Bound states of a network with one attractive vertex and three leads

The wires are AB, AD, BC, BL, CD, DE, EF, FG, GH, HI, HK, IJ, KL of length 1. Half-infinite leads start at B, F and G. A continuous ψ has the energy ∫ψ′² + Σαψ(vertex)², with α = −1/2 at E; α = 0 at B, D, G, H and J; α = 1 at C and F; α = 2 at I; α = 3 at A, K and L. Count the levels λ = −κ² below the continuum, and bound them.

Bounds on λ and κ are rounded outwards (lower ones down, upper ones up).

For given vertex values, named after the vertices, the least energy is approached with ψ linear on the wires and nearly constant on the leads:

5A² + 3B² + 3C² + 3D² + 3E²/2 + 3F² + 2G² + 3H² + 4I² + J² + 5K² + 5L² − 2AB − 2AD − 2BC − 2BL − 2CD − 2DE − 2EF − 2FG − 2GH − 2HI − 2HK − 2IJ − 2KL
= (J − I)² + 3(I − H/3)² + 5(A − B/5 − D/5)² + 3(C − B/3 − D/3)² + (37/15)(B − 8D/37 − 15L/37)² + (87/37)(D − 37E/87 − 8L/87)² + (187/174)(E − 174F/187 − 16L/187)² + (387/187)(F − 187G/387 − 16L/387)² + (587/387)(G − 387H/587 − 16L/587)² + (3535/1761)(H − 1761K/3535 − 48L/3535)² + (15914/3535)(K − 3583L/15914)² + (68965/15914)L².

No square is negative, so nothing lies below zero.

Cutting every wire at its midpoint lowers all levels, and forcing ψ = 0 at a vertex's neighbours raises the lowest. Either way, each attractive vertex is left at the centre of a star, whose κ solves one equation.

vertex | cut star | pinned star
E | κ[2 tanh(κ/2)] = 1/2, κ ≤ 0.723 | unbound: Σ1/ℓ = 2 ≥ 1/2

So the stars only exclude levels below −0.523.

With R the inverse of the zero-energy form's matrix, changing one α by −1/Rᵥᵥ makes that form singular, and a level passes through zero.

vertex | α | Rᵥᵥ | the count becomes
A | 3 | 0.26116 | 1 for α < about −0.829
B | 0 | 0.4832 | 1 for α < about −2.07
C | 1 | 0.5032 | 1 for α < about −0.987
D | 0 | 0.7085 | 1 for α < about −1.41
E | −1/2 | 1.538 | 1 for α < about −1.15
F | 1 | 0.6954 | 1 for α < about −0.438
G | 0 | 0.9026 | 1 for α < about −1.11
H | 0 | 0.5569 | 1 for α < about −1.80
I | 2 | 0.3952 | 1 for α < about −0.530
J | 0 | 1.395 | 1 for α < about −0.717
K | 3 | 0.2338 | 1 for α < about −1.28
L | 3 | 0.2308 | 1 for α < about −1.33